Lehmann's and Ritz's bounds from two functions for a well between two plateaus

(a) A particle on the line has H = −d²/dx² + V with V = 60 tanh⁴x + 4 tanh²x − 2 tanh x (ħ²/2m = 1). E₀ < E₁ < … are its levels. Enclose E₀ and E₁ with 2 × 2 matrices.
(b) As in (a), with V = 60 tanh⁴x + 4 tanh²x − 9 tanh x.

Bounds, including those on roots, are rounded outwards (lower ones down, upper ones up). Percentage gaps come from the rounded numbers as printed.

(a) Put t = tanh x ∈ (−1, 1), so that t′ = 1 − t² and V = 60t⁴ + 4t² − 2t, which tends to 66 on the left and 62 on the right.

Let E₂ mean the edge of the continuum if there is no third level. The Rosen–Morse potential V₀ = 42t² − 2t has levels eₙ = 42 − (6 − n)² − 1/(6 − n)² while 6 − n > 1, and a continuum from 40. Since
  V − V₀ + 361/60 = 60t⁴ − 38t² + 361/60 = 60(t² − 19/60)² ≥ 0
min–max gives E₂ ≥ 415/16 − 361/60 = 4781/240 > 39/2.

Put K = H − 39/2, and take χ₁ = φ = e^(x/2) sech⁵x and χ₂ = tφ. Then Kχ₁ = (60t⁴ − 26t² + 3t − 59/4)φ and Kχ₂ = (60t⁵ − 38t³ + 4t² − 11t/4 − 1)φ. Averaging over the normalized φ², (n + 10)⟨tⁿ⁺¹⟩ = n⟨tⁿ⁻¹⟩ + ⟨tⁿ⟩, so ⟨t⟩ = 1/10, ⟨t²⟩ = 1/10, ⟨t³⟩ = 1/40, ⟨t⁴⟩ = 1/40, ⟨t⁵⟩ = 1/112, ⟨t⁶⟩ = 1/112, ⟨t⁷⟩ = 1/256, ⟨t⁸⟩ = 1/256, ⟨t⁹⟩ = 1/512 and ⟨t¹⁰⟩ = 1/512. Then
  A₁₁ = (χ₁, Kχ₁) = ⟨60t⁴ − 26t² + 3t − 59/4⟩ = 3/2 − 13/5 + 3/10 − 59/4 = −311/20
  A₁₂ = (χ₁, Kχ₂) = ⟨60t⁵ − 38t³ + 4t² − 11t/4 − 1⟩ = 15/28 − 19/20 + 2/5 − 11/40 − 1 = −361/280
  A₂₂ = (χ₂, Kχ₂) = ⟨60t⁶ − 38t⁴ + 4t³ − 11t²/4 − t⟩ = 15/28 − 19/20 + 1/10 − 11/40 − 1/10 = −193/280
  B₁₁ = (Kχ₁, Kχ₁) = ⟨3600t⁸ − 3120t⁶ + 360t⁵ − 1094t⁴ − 156t³ + 776t² − 177t/2 + 3481/16⟩ = 225/16 − 195/7 + 45/14 − 547/20 − 39/10 + 388/5 − 177/20 + 3481/16 = 13691/56
  B₁₂ = (Kχ₁, Kχ₂) = ⟨3600t⁹ − 3840t⁷ + 420t⁶ − 62t⁵ − 278t⁴ + 644t³ − 165t²/4 + 601t/16 + 59/4⟩ = 225/32 − 15 + 15/4 − 31/56 − 139/20 + 161/10 − 33/8 + 601/160 + 59/4 = 2101/112
  B₂₂ = (Kχ₂, Kχ₂) = ⟨3600t¹⁰ − 4560t⁸ + 480t⁷ + 1114t⁶ − 424t⁵ + 225t⁴ + 54t³ − 7t²/16 + 11t/2 + 1⟩ = 225/32 − 285/16 + 15/8 + 557/56 − 53/14 + 45/8 + 27/20 − 7/160 + 11/20 + 1 = 803/140
and the overlaps are S = [[1, 1/10], [1/10, 1/10]]. A is negative definite, with determinant 710001/78400.

Write E = 39/2 − s. Ritz's det(A + sS) = 0 is 784s² − 17304s + 78889 = 0, with roots of at least 15.636 and 6.435. Lehmann's det(B + sA) = 0 is 946668s² − 21882712s + 109799965 = 0, with roots of at most 15.753 and 7.363. The latter is Ritz's method for 1/K on the vectors Kχ, and gives lower bounds on E₀ and E₁, since K has no third negative level.

So 3.747 ≤ E₀ ≤ 3.864 and 12.137 ≤ E₁ ≤ 13.065, gaps of 1.3% and 10% of the numerical spacing. The uncertified numerical values are 3.8139 and 12.7462.

(b) Put t = tanh x ∈ (−1, 1), so that t′ = 1 − t² and V = 60t⁴ + 4t² − 9t, which tends to 73 on the left and 55 on the right.

The Rosen–Morse potential V₀ = 725t²/16 − 75t/8 has levels eₙ = 725/16 − (25/4 − n)² − (5625/256)/(25/4 − n)² while 25/4 − n > 5√3/4, and a continuum from 575/16. Since
  V − V₀ + 15/2 = 60t⁴ − 661t²/16 + 3t/8 + 15/2 = 60(t² − 7/20)² + (11/16)(t + 3/11)² + 87/880 ≥ 0
min–max gives E₂ ≥ 120379/4624 − 15/2 = 85699/4624 > 37/2.

Put K = H − 37/2, and take χ₁ = φ = e^(x/2) sech⁵x and χ₂ = tφ. Then Kχ₁ = (60t⁴ − 26t² − 4t − 55/4)φ and Kχ₂ = (60t⁵ − 38t³ − 3t² − 7t/4 − 1)φ. Averaging over the normalized φ², (n + 10)⟨tⁿ⁺¹⟩ = n⟨tⁿ⁻¹⟩ + ⟨tⁿ⟩, so ⟨t⟩ = 1/10, ⟨t²⟩ = 1/10, ⟨t³⟩ = 1/40, ⟨t⁴⟩ = 1/40, ⟨t⁵⟩ = 1/112, ⟨t⁶⟩ = 1/112, ⟨t⁷⟩ = 1/256, ⟨t⁸⟩ = 1/256, ⟨t⁹⟩ = 1/512 and ⟨t¹⁰⟩ = 1/512. Then
  A₁₁ = (χ₁, Kχ₁) = ⟨60t⁴ − 26t² − 4t − 55/4⟩ = 3/2 − 13/5 − 2/5 − 55/4 = −61/4
  A₁₂ = (χ₁, Kχ₂) = ⟨60t⁵ − 38t³ − 3t² − 7t/4 − 1⟩ = 15/28 − 19/20 − 3/10 − 7/40 − 1 = −529/280
  A₂₂ = (χ₂, Kχ₂) = ⟨60t⁶ − 38t⁴ − 3t³ − 7t²/4 − t⟩ = 15/28 − 19/20 − 3/40 − 7/40 − 1/10 = −107/140
  B₁₁ = (Kχ₁, Kχ₁) = ⟨3600t⁸ − 3120t⁶ − 480t⁵ − 974t⁴ + 208t³ + 731t² + 110t + 3025/16⟩ = 225/16 − 195/7 − 30/7 − 487/20 + 26/5 + 731/10 + 11 + 3025/16 = 66061/280
  B₁₂ = (Kχ₁, Kχ₂) = ⟨3600t⁹ − 3840t⁷ − 420t⁶ + 58t⁵ + 170t⁴ + 580t³ + 297t²/4 + 449t/16 + 55/4⟩ = 225/32 − 15 − 15/4 + 29/56 + 17/4 + 29/2 + 297/40 + 449/160 + 55/4 = 17657/560
  B₂₂ = (Kχ₂, Kχ₂) = ⟨3600t¹⁰ − 4560t⁸ − 360t⁷ + 1234t⁶ + 108t⁵ + 142t⁴ + 173t³/2 + 145t²/16 + 7t/2 + 1⟩ = 225/32 − 285/16 − 45/32 + 617/56 + 27/28 + 71/20 + 173/80 + 29/32 + 7/20 + 1 = 1739/224
and the overlaps are S = [[1, 1/10], [1/10, 1/10]]. A is negative definite, with determinant 633939/78400.

Write E = 37/2 − s. Ritz's det(A + sS) = 0 is 2352s² − 49952s + 211313 = 0, with roots of at least 15.406 and 5.831. Lehmann's det(B + sA) = 0 is 422626s² − 9385609s + 43771791 = 0, with roots of at most 15.546 and 6.663.

So 2.954 ≤ E₀ ≤ 3.094 and 11.837 ≤ E₁ ≤ 12.669, gaps of 1.5% and 8.8% of the numerical spacing. The uncertified numerical values are 3.0314 and 12.4381.